Bounds on the charge gap of an acyclic C₉H₁₁ radical in the Pariser–Parr–Pople model

The molecule is C₉H₁₁, with the SMILES [CH2]C(C=C)=C(C=C)C=C. Its nine carbons, numbered in that order, have one π orbital each, and the eight bonds are 1–2–3–4, 5–6–7, 8–9, 2–5 and 5–8. The Hamiltonian is H = −t Σ hᵢⱼ + U Σ nᵢ↑nᵢ↓ + Σ Vᵢⱼ(nᵢ − 1)(nⱼ − 1), where hᵢⱼ = Σσ (c†ᵢσ cⱼσ + h.c.) hops along a bond. Here t = 2.4 eV and U = 11.26 eV. The geometry is idealized as flat, with bonds of 1.4 Å and 120° angles; 5–2–3–4, 1–2–5–8, 2–5–6–7 and 2–5–8–9 are trans. The last sum has each pair of atoms once. At r Å apart, Vᵢⱼ is Ohno's form U/√(1 + (Ur/14.4)²) rounded to 0.01 eV, which at the shortest distances gives 7.59 eV at 1.40 Å, 5.25 eV at 2.425 Å and 4.68 eV at 2.80 Å.

E(N) is the lowest energy of this finite lattice model with N π electrons and any spin. We bound Δ = E(10) + E(8) − 2E(9), the model's ionization energy less its electron affinity.

Bounds are rounded outwards (lower ones down, upper ones up). Differences and percentages come from the printed numbers.

The Hückel levels are ±5.126, ±3.394, ±2.400, ±1.589 and 0 eV, so nine free electrons leave an open shell, with one in the orbital at 0 eV. Atom by atom, the frontier orbital is (0.50, 0, 0, 0, −0.50, 0, 0.50, 0, 0.50) at 0 eV. The interaction alone is least for occupations such as 111111110, 111111111 and 211111111, with 8, 9 and 10 electrons. The graph is bipartite, so particle–hole symmetry gives E(10) = E(8) + 11.26 eV.

energy | N = 8 | N = 9 | N = 10 | second difference
free electrons | −25.018 | −25.018 | −25.018 | 0.000
least interaction energy | 0 | 0 | 11.26 | 11.26
best determinant found (upper bounds) | −18.629 | −16.420 | −7.369 | 6.842
Lanczos vector (upper bounds) | −19.913 | −17.635 | −8.653 | 6.704

The Lanczos vectors have spins 0, 1/2 and 0. To prove Δ > 0, lower bounds on E(8) and E(10) must add up to more than 2×(−17.635) = −35.270 eV. For each N we minimize ⟨H⟩ over moments for which ⟨A†B⟩ is a positive semidefinite matrix and ⟨A†(Σnᵢ − N)⟩ = 0, and verify the dual solution in interval arithmetic. For N = 9 every multiplet has a member with total Sᶻ = ½, so that is fixed too. Rung 0 draws A and B from 1, cᵢσ, nᵢ, nᵢ↑nᵢ↓, cᵢ↑cᵢ↓ and the spins Sᵢ, and each later rung adds a family, all together with adjoints, spin-rotated images and i ↔ j.

rung | added | most moments | seconds | E(8) ≥ | E(9) ≥ | E(10) ≥ | Δ ≥ | Δ ≤
0 | – | 306 | 0.4 | −26.331 | −25.019 | −15.071 | −6.132 | 21.472
1 | nᵢ↓cᵢ↑ on the 9 atoms | 414 | 0.6 | −23.320 | −20.524 | −12.060 | −0.110 | 12.482
2 | c†ᵢσ cⱼσ′ and cᵢσ cⱼσ′ on the 8 bonds | 901 | 2.6 | −21.008 | −18.265 | −9.748 | 4.514 | 7.964
3 | Sᶻᵢcⱼ↑ + S⁻ᵢcⱼ↓ on the 8 bonds | 1201 | 4.3 | −20.723 | −18.052 | −9.463 | 5.084 | 7.538
4 | nᵢcⱼ↑ on the 8 bonds | 1662 | 12 | −20.478 | −17.928 | −9.218 | 5.574 | 7.290
5 | c†ⱼ↓cᵢ↑cᵢ↓ on the 8 bonds | 2275 | 28 | −20.357 | −17.865 | −9.097 | 5.816 | 7.164

Rung 2 is the first to prove Δ > 0. By the last, nine electrons are favoured over both 8 and 10 for every chemical potential between −17.635 + 20.357 = 2.722 and −9.097 + 17.635 = 8.538 eV. The last brackets on the three energies are 0.444, 0.230 and 0.444 eV wide, which makes that on Δ 1.348 eV wide, or 20% of the trial states' |Δ|.

Rung 5 gives these bounds when it is told less about the sector.

rung 5 with | E(8) ≥ | E(9) ≥ | E(10) ≥ | Δ ≥ | Δ ≤
no condition on Sᶻ | −20.357 | −17.987 | −9.097 | 5.816 | 7.408
only ⟨Σnᵢ⟩ = N | −20.359 | −17.987 | −9.099 | 5.812 | 7.408

These are some of the last rung's uncertified moments, with the trial states' in brackets.

moment | N = 8 | N = 9 | N = 10
⟨n₁⟩ | 0.776 (0.767) | 1.000 (1.000) | 1.224 (1.234)
⟨n₂⟩ | 0.974 (1.007) | 1.000 (1.000) | 1.026 (0.993)
⟨n₃⟩ | 1.024 (1.058) | 1.000 (1.000) | 0.976 (0.942)
⟨n₄⟩ | 0.843 (0.878) | 1.000 (1.000) | 1.157 (1.122)
⟨n₅⟩ | 0.804 (0.726) | 1.000 (1.000) | 1.196 (1.274)
⟨n₆⟩ | 1.013 (1.030) | 1.000 (1.000) | 0.987 (0.970)
⟨n₇⟩ | 0.784 (0.757) | 1.000 (1.000) | 1.216 (1.243)
Σ⟨nᵢ↑nᵢ↓⟩ | 1.235 (1.303) | 1.496 (1.520) | 2.235 (2.303)

For the plain Hubbard model on the same graph, in units of t, rung 5 gives:

model | E(8) | E(9) | E(10) | Δ ≥ | trial Δ | Δ ≤
Hubbard, U = 1t | [−8.822, −8.806] | [−8.453, −8.438] | [−7.822, −7.806] | 0.232 | 0.264 | 0.294
Hubbard, U = 2t | [−7.611, −7.549] | [−6.900, −6.849] | [−5.611, −5.549] | 0.476 | 0.600 | 0.702
Hubbard, U = 4t | [−6.039, −5.873] | [−4.808, −4.689] | [−2.039, −1.873] | 1.300 | 1.632 | 1.870